Partition function of an Ising ferromagnet on a random cubic graph

Spins σ = ±1 on sites a to n have H = −ΣJσσ′ over 21 bonds.
J = 1: ah, bj, ce, cm, de, dk, dn, fi, kl
J = 2: aj, cj, gh, gl, mn
J = 3: ai, bf, bl, ef, gk, hn, im
Bound ln Z at kT = 5.

Bounds are rounded outwards (lower ones down, upper ones up), and the gaps between them come from the printed numbers.

As a trial state, keep only the tree ai, aj, bf, bl, cj, dk, ef, gh, gk, gl, hn, im, mn. Correlations multiply along it, with t₁ = tanh(1/5) = 0.1974, t₂ = tanh(2/5) = 0.3799 and t₃ = tanh(3/5) = 0.5370, so the other bonds' J⟨σσ⟩ are: ah via imn, t₂t₃³; bj via lghnmia, t₂⁴t₃⁴; ce via jaimnhglbf, t₂⁵t₃⁶; cm via jai, t₂²t₃²; de via kglbf, t₁t₂t₃⁴; dn via kgh, t₁t₂t₃²; fi via blghnm, t₂³t₃⁴; kl via g, t₂t₃. Gibbs–Bogoliubov adds (t₂t₃ + t₁t₂t₃² + t₂²t₃² + t₂t₃³ + t₁t₂t₃⁴ + t₂³t₃⁴ + t₂⁴t₃⁴ + t₂⁵t₃⁶)/T to 14 ln 2 + 7 ln cosh(3/5) + 5 ln cosh(2/5) + ln cosh(1/5), so ln Z ≥ 11.372. Retuning the tree's correlations gives 11.385, with gl moving most, to 0.49.

If a random tree contains each bond with probability ρ, then H is the mean of tree models with couplings J/ρ, and convexity bounds ln Z from above. With the two trees
ah, ai, aj, bf, bj, bl, ce, dn, ef, gk, hn, kl, mn
ai, bl, cj, cm, de, dk, ef, fi, gh, gk, gl, hn, im
equally likely, ln Z ≤ 14 ln 2 + (9/2) ln cosh(2/5) + 5 ln cosh(3/5) + (5/2) ln cosh(4/5) + ln cosh(6/5) ≤ 12.227. Weighting all spanning trees by Π|J| makes ρ = |J| times the effective resistance: it runs from about 0.38 on kl to about 0.81 on bl. The unrounded values give 12.148.

Any n sites can hold Σρ ≤ n − 1, and within that limit the best ρ evens out |J|/ρ. Taking the densest part each time, and then contracting it, gives the bonds among a, b, c, e, f, g, h, i, j, k, l, m, n, with Σ|J| = 37 for twelve tree bonds; then de, dk, dn, with Σ|J| = 3 for one tree bond. So ln Z ≤ 14 ln 2 + 12 ln cosh(37/60) + ln cosh(3/5) ≤ 12.025, whatever the signs.

Splitting Z by the relative signs of some spins merges them into one, which feels the sum of their fields. Each line bounds one branch's ln Z with its own best ρ, after any constant ΣJσσ′/T among the merged spins.
k = l: field 3b + d + 5g; 1/5 + 13 ln 2 + ln cosh(1) + 10 ln cosh(31/50) + ln cosh(3/5) ≤ 11.6251
k = −l: field −3b + d + g; −1/5 + 13 ln 2 + 7 ln cosh(3/5) + 5 ln cosh(14/25) ≤ 10.7481
k = l = f: field 6b + d + 3e + 5g + i; 1/5 + 12 ln 2 + ln cosh(6/5) + ln cosh(1) + 8 ln cosh(5/8) + ln cosh(3/5) ≤ 11.186
k = l = −f: field d − 3e + 5g − i; 1/5 + 12 ln 2 + ln cosh(1) + 9 ln cosh(3/5) + ln cosh(1/5) ≤ 10.503
k = −l = f: field d + 3e + g + i; −1/5 + 12 ln 2 + 5 ln cosh(3/5) + 5 ln cosh(13/25) + ln cosh(1/5) ≤ 9.636
k = −l = −f: field −6b + d − 3e + g − i; −1/5 + 12 ln 2 + ln cosh(6/5) + 5 ln cosh(3/5) + 5 ln cosh(14/25) ≤ 10.309
The table sums Z over these branches and those of further splits, giving each its own retuned tree for the lower bound. The spins are picked greedily for the upper bound, in an untimed search. Gaps are relative to ln Z − 14 ln 2, which by enumeration is 1.849.
spins merged | ln Z ≥ | ln Z ≤ | gap | time
kl | 11.401 | 11.973 | 31% | 0.2 s
klf | 11.418 | 11.944 | 28% | 0.2 s
klfe | 11.438 | 11.877 | 24% | 0.5 s
klfem | 11.432 | 11.858 | 23% | 0.7 s
klfemh | 11.485 | 11.748 | 14% | 1 s
klfemhi | 11.502 | 11.669 | 9.0% | 2 s
klfemhij | 11.547 | 11.580 | 1.8% | 2 s

Of one ring of 3 bonds, none is frustrated. Enumeration gives the levels −40 (×2), −34 (×2), −32 (×2), −30 (×8), … and ln Z = 11.553. Bethe's choice ρ = 1 gives 11.464, which the bounds already show to be too low. At other temperatures, without branching, ln Z is bounded as follows.
T | tree ≥ | exact | reweighted ≤
20 | 9.80 | 9.82 | 9.86
10 | 10.12 | 10.17 | 10.32
5/2 | 16.94 | 17.13 | 17.76
5/4 | 32.70 | 32.71 | 32.79